Proving the ground-state spin of a seven-site cluster with 13 bonds as the repulsion varies

The seven sites have one orbital each, and the 13 bonds are 1–2–3–4–5, 1–3, 1–4, 1–5, 1–6, 2–4, 2–5, 2–6, 2–7 and 4–6. The Hamiltonian is H = −t Σ hᵢⱼ + U Σ nᵢ↑nᵢ↓, where hᵢⱼ = Σσ (c†ᵢσ cⱼσ + h.c.) hops along a bond. Here t = −1, so energies are in units of |t|.

E(S) is the finite model's lowest energy with four electrons and total spin S. Which spin is lowest at each point of 1.5 ≤ U ≤ 4?

Lower bounds are rounded down, intervals where the spin is proved are rounded inwards, and those that contain a crossing outwards. Percentages come from the printed intervals.

The one-electron levels are −2.231, −1.431, −1, 0 (twice), 0.446 and 4.216, so four free electrons close a shell below a gap of 0.431. Values on a grid prove nothing in between, but each E is a minimum of functions linear in U, and so is concave. It therefore lies above the chord through any two lower bounds, between their points, and below the straight line ⟨H(U)⟩ of any one trial state, whose slope is that state's number of doubly occupied sites. The lower bounds below come from verified Cholesky factorizations (the numbers of multiplets are 196 for S = 0 and 210 for S = 1; 0.1 s in all), and the lines from the lowest state at each point, rounded upwards.

U | E(0) ≥ | line above E(0) | E(1) ≥ | line above E(1) | other spins ≥
1.5 | −6.5015 | −7.1286 + 0.4182U | −6.4150 | −6.8107 + 0.2639U | −4.6620
2.1 | −6.2739 | −6.9948 + 0.3434U | −6.2680 | −6.7449 + 0.2272U | −4.6620
2.5 | −6.1450 | −6.9016 + 0.3027U | −6.1815 | −6.6954 + 0.2056U | −4.6620
4 | −5.7786 | −6.5618 + 0.1959U | −5.9234 | −6.4952 + 0.143U | −4.6620

The lines above E(1) from U = 2.5 and 4 meet at U ≈ 3.198, at a height of −6.0379. The nearest rival chord, under E(0), is at −5.9745 there and clears both ends too, so S = 1 on that whole interval. Between U = 2.1 and 2.5, the chord under E(1) minus the line −6.9948 + 0.3434U above E(0) goes from 0.00566 to −0.0452, which gives S = 0 from 2.1 up to 2.144. Between U = 2.5 and 2.1, the chord under E(0) minus the line −6.6954 + 0.2056U above E(1) goes from 0.0364 to −0.01026, which gives S = 1 from 2.5 down to 2.188. The points were chosen one at a time, each near the middle of a long stretch that was still open. Using every interval's chords and the lines from its two ends, they decide this much:

point added | proved | share of the range left open
1.5 and 4 | S = 0 on (1.5, 1.88); S = 1 on (3.02, 4) | 46%
2.5 | S = 0 on (1.5, 1.97); S = 1 on (2.26, 4) | 12%
2.1 | S = 0 on (1.5, 2.144); S = 1 on (2.165, 4) | 0.84%

The singlet and the triplet cross somewhere in 2.144 ≤ U ≤ 2.165. At U = 2.1 their lines' slopes are 0.3434 and 0.2272, so raising U favours the triplet.